Local energies for two electrons on a graph of five sites and six bonds

The bonds ⟨ij⟩ are 1–2, 1–3, 2–3, 2–4, 3–4, 4–5. An up and a down electron hop with amplitude −t, and have energy U on the same site and V on bonded sites. Enclose the lowest eigenvalue E₀ for
  (a) t = 2; U = 4; V = −1
  (b) t = 3; U = 8; V = 2

Bounds are rounded outwards (lower ones down, upper ones up). Percentages come from the rounded numbers as printed.

(a) Let ψ depend on the particles' sites, in the order named. No off-diagonal element is positive, so by Perron–Frobenius some ground state is nonnegative and has every symmetry. Up to the site permutation (2 3), and exchanging the electrons, the amplitudes (with their weights) are ψ₁ on [1,1] (1), ψ₂ on [1,2] (4), ψ₃ on [1,4] (2), ψ₄ on [1,5] (2), ψ₅ on [2,2] (2), ψ₆ on [2,3] (2), ψ₇ on [2,4] (4), ψ₈ on [2,5] (4), ψ₉ on [4,4] (1), ψ₁₀ on [4,5] (2), ψ₁₁ on [5,5] (1). The weight w counts the configurations that share an amplitude. H is symmetric for the squared norm Σ wψ², and ⟨H⟩ = Σ wψ(Hψ)/Σ wψ². On the amplitudes, H acts as
  (Hψ)₁ = 4ψ₁ − 8ψ₂
  (Hψ)₂ = −2ψ₁ − 3ψ₂ − 2ψ₃ − 2ψ₅ − 2ψ₆
  (Hψ)₃ = −4ψ₂ − 2ψ₄ − 4ψ₇
  (Hψ)₄ = −2ψ₃ − 4ψ₈
  (Hψ)₅ = −4ψ₂ + 4ψ₅ − 4ψ₆ − 4ψ₇
  (Hψ)₆ = −4ψ₂ − 4ψ₅ − ψ₆ − 4ψ₇
  (Hψ)₇ = −2ψ₃ − 2ψ₅ − 2ψ₆ − 3ψ₇ − 2ψ₈ − 2ψ₉
  (Hψ)₈ = −2ψ₄ − 2ψ₇ − 2ψ₈ − 2ψ₁₀
  (Hψ)₉ = −8ψ₇ + 4ψ₉ − 4ψ₁₀
  (Hψ)₁₀ = −4ψ₈ − 2ψ₉ − ψ₁₀ − 2ψ₁₁
  (Hψ)₁₁ = −4ψ₁₀ + 4ψ₁₁
The row sums are −4, −11, −10, −6, −8, −13, −13, −8, −8, −9, 0, so E₀ ≥ −13 (Gershgorin).

For any positive ψ, the lowest level is a weighted average of the entry-by-entry ratios Hψ/ψ, as the overlap of ψ with that nonnegative ground state shows. So the least ratio is a lower bound (Barta), while ⟨H⟩ is an upper bound. ψ = (2, 3, 3, 2, 3, 4, 4, 2, 3, 2, 1) gives Hψ = (−16, −33, −32, −14, −32, −44, −42, −20, −28, −18, −4), with ratios of about −8, −11, −10.67, −7, −10.67, −11, −10.5, −10, −9.33, −9, −4. The least gives E₀ ≥ −11, and ⟨H⟩ = (−32 − 396 − 192 − 56 − 192 − 352 − 672 − 160 − 84 − 72 − 4)/(4 + 36 + 18 + 8 + 18 + 32 + 64 + 16 + 9 + 8 + 1) = −1106/107 ≤ −10.3364.

ψ = (9, 15, 14, 6, 14, 19, 17, 7, 11, 6, 2) gives Hψ = (−84, −157, −140, −56, −148, −203, −181, −72, −116, −60, −16), with ratios of about −9.33, −10.47, −10, −9.33, −10.57, −10.68, −10.65, −10.29, −10.55, −10, −8. The least gives E₀ ≥ −203/19 ≥ −10.6843, and ⟨H⟩ = (−756 − 9420 − 3920 − 672 − 4144 − 7714 − 12308 − 2016 − 1276 − 720 − 32)/(81 + 900 + 392 + 72 + 392 + 722 + 1156 + 196 + 121 + 72 + 4) = −1653/158 ≤ −10.4620.

Hence −10.6843 ≤ E₀ ≤ −10.4620, a gap of 2.3% of the trial energy's depth below the best unsymmetrized configuration (at −1). Numerically (uncertified) E₀ ≈ −10.4741, so the lower bound has 95% of the slack.

(b) Now
  (Hψ)₁ = 8ψ₁ − 12ψ₂
  (Hψ)₂ = −3ψ₁ − ψ₂ − 3ψ₃ − 3ψ₅ − 3ψ₆
  (Hψ)₃ = −6ψ₂ − 3ψ₄ − 6ψ₇
  (Hψ)₄ = −3ψ₃ − 6ψ₈
  (Hψ)₅ = −6ψ₂ + 8ψ₅ − 6ψ₆ − 6ψ₇
  (Hψ)₆ = −6ψ₂ − 6ψ₅ + 2ψ₆ − 6ψ₇
  (Hψ)₇ = −3ψ₃ − 3ψ₅ − 3ψ₆ − ψ₇ − 3ψ₈ − 3ψ₉
  (Hψ)₈ = −3ψ₄ − 3ψ₇ − 3ψ₈ − 3ψ₁₀
  (Hψ)₉ = −12ψ₇ + 8ψ₉ − 6ψ₁₀
  (Hψ)₁₀ = −6ψ₈ − 3ψ₉ + 2ψ₁₀ − 3ψ₁₁
  (Hψ)₁₁ = −6ψ₁₀ + 8ψ₁₁
The row sums are −4, −13, −15, −9, −10, −16, −16, −12, −10, −10, 2, so E₀ ≥ −16.

ψ = (2, 3, 4, 3, 3, 4, 4, 3, 3, 2, 1) gives Hψ = (−20, −42, −51, −30, −42, −52, −55, −36, −36, −26, −4), with ratios −10, −14, −12.75, −10, −14, −13, −13.75, −12, −12, −13, −4. The least gives E₀ ≥ −14, and ⟨H⟩ = (−40 − 504 − 408 − 180 − 252 − 416 − 880 − 432 − 108 − 104 − 4)/(4 + 36 + 32 + 18 + 18 + 32 + 64 + 36 + 9 + 8 + 1) = −1664/129 ≤ −12.8992.

ψ = (8, 13, 15, 8, 13, 17, 16, 9, 11, 7, 2) gives Hψ = (−92, −172, −198, −99, −172, −218, −211, −120, −146, −79, −26), with ratios of about −11.5, −13.23, −13.2, −12.375, −13.23, −12.82, −13.19, −13.33, −13.27, −11.29, −13. The least gives E₀ ≥ −40/3 ≥ −13.3334, and ⟨H⟩ = (−736 − 8944 − 5940 − 1584 − 4472 − 7412 − 13504 − 4320 − 1606 − 1106 − 52)/(64 + 676 + 450 + 128 + 338 + 578 + 1024 + 324 + 121 + 98 + 4) ≤ −13.0554.

Hence −13.3334 ≤ E₀ ≤ −13.0554, a gap of 2.1% of the trial energy's depth below the best unsymmetrized configuration (at 0). Numerically E₀ ≈ −13.0655, so the lower bound has 96% of the slack.